Magnetization steps of spins 1 on a Möbius ladder with 4 rungs

All 8 sites have spin s = 1. H = Σ J Sᵢ·Sⱼ over 12 bonds:
J = 1 on 1–2, 1–5, 1–8, 2–3, 2–6, 3–4, 3–7, 4–5, 4–8, 5–6, 6–7, 7–8
Bound the lowest energy E(S) of each total spin. With M the total Sᶻ, which M are provably the ground state's in H − hM?

Bounds on E(S) are rounded outwards (lower ones down, upper ones up), and the largest ε is rounded up. Gaps, steps and percentages come from the printed numbers.

The polarized state has E(8) = 12×1 = 12. A magnon Σ uᵢS⁻ᵢ lowers this by ε if εuᵢ = Σⱼ J sⱼ(uᵢ − uⱼ). Here Σⱼ J sⱼ is 3 on every site, which leads to ε(ε − 2)²(ε − 4)(ε² − 8ε + 14)² = 0. The largest ε is the top root of ε² − 8ε + 14, just under 5.4143 (2-fold). With each spin split into 2s spins 1/2, magnons are bosons whose hard cores and SᶻSᶻ repulsion (J > 0) only raise the energy, so E(8 − k) ≥ 12 − 5.4143k, and ε is the saturation field.

For S = 4, split H − 3M into solvable pieces, whose minima add up to a lower bound. S(A) sums the spins on the sites A, and a ⊗ b → c gives the sizes of two spins and of their sum. M′ is a piece's own M:
  0.5 S₁·S₂ − 0.5M′ is least at 1 ⊗ 1 → 0: 0.5×(−2) − 0.5×0 = −1; likewise S₁·S₈, S₂·S₃, S₃·S₄, S₄·S₅, S₅·S₆, S₆·S₇ and S₇·S₈
  0.5 S(1,4)·S(5,8) − M′ is least at 2 ⊗ 2 → 1: 0.5×(−5) − 1×1 = −3.5; likewise S(1,6)·S(2,5), S(2,7)·S(3,6) and S(3,8)·S(4,7)
Bonds in several pieces get their full J: 2×0.5 = 1 on 1–2, 1–5 (and bonds equivalent by symmetry). The pieces' fields total 2×1 + 2×0.5 = 3 on every site. The sum is −8×1 − 4×3.5 = −22, so at M = S, E(S) ≥ −22 + 3S.

A moment bound minimizes ⟨H⟩ requiring only ⟨O†O⟩ ≥ 0 for spin polynomials O of a given degree (at degree 3, scalars and vectors on connected sites), and that S² acts as S(S+1) in the moments used. From degree 2 it also uses two facts about a sector's lowest state: ⟨[H, Sᵢ·Sⱼ×Sₖ]⟩ = 0, and ⟨[O, [H, O]]⟩ ≥ 0 for O = Σ c Sᵢ·Sⱼ. At S = 4 the sizes are 4 (<0.1 s), 42 (<0.1 s) and 189 (0.2 s) moments. Certified bounds on E(S), with the pieces retuned for each S:
S | multiplets | magnons ≥ | pieces ≥ | degree 1 ≥ | degree 2 ≥ | degree 3 ≥ | trial ≤
7 | 7 | 6.585 | 6.000 | −0.364 | 6.261 | 6.574 | 6.586
6 | 28 | 1.171 | 0.000 | −5.102 | 1.247 | 1.498 | 1.764
5 | 76 | −4.243 | −5.000 | −9.163 | −3.063 | −2.797 | −2.419
4 | 154 | −9.658 | −10.000 | −12.546 | −6.672 | −6.391 | −5.988
3 | 238 | −15.072 | −13.000 | −15.254 | −9.566 | −9.280 | −8.839
2 | 280 | −20.486 | −16.000 | −17.284 | −11.704 | −11.448 | −11.064
1 | 232 | −25.901 | −16.000 | −18.637 | −13.115 | −12.878 | −12.636
0 | 91 | −31.315 | −16.000 | −19.314 | −13.828 | −13.573 | −13.565

Relative to the spectrum's width, about 12 + 13.565 = 25.565, the worst gaps to the trial energies are 69% for magnons (at S = 0), 19% for pieces (at S = 2), 27% for degree 1 (at S = 7), 2.8% for degree 2 (at S = 3) and 1.7% for degree 3 (at S = 3).

M = S is lowest wherever its trial energy − hS is below the lower bound − hS′ of every other spin S′. That proves these steps below saturation:
  M = 0 between h = 0 and −12.878 + 13.565 = 0.687
  M = 1 between h = −12.636 + 13.573 = 0.937 and −11.448 + 12.636 = 1.188
  M = 6 between h = 1.764 + 2.797 = 4.561 and 6.585 − 1.764 = 4.821
  M = 7 between h = 6.586 − 1.498 = 5.088 and 12 − 6.586 = 5.414
The widest of these, at M = 0, spans 13% of the saturation field. The table leaves M = 2, 3, 4 and 5 undecided.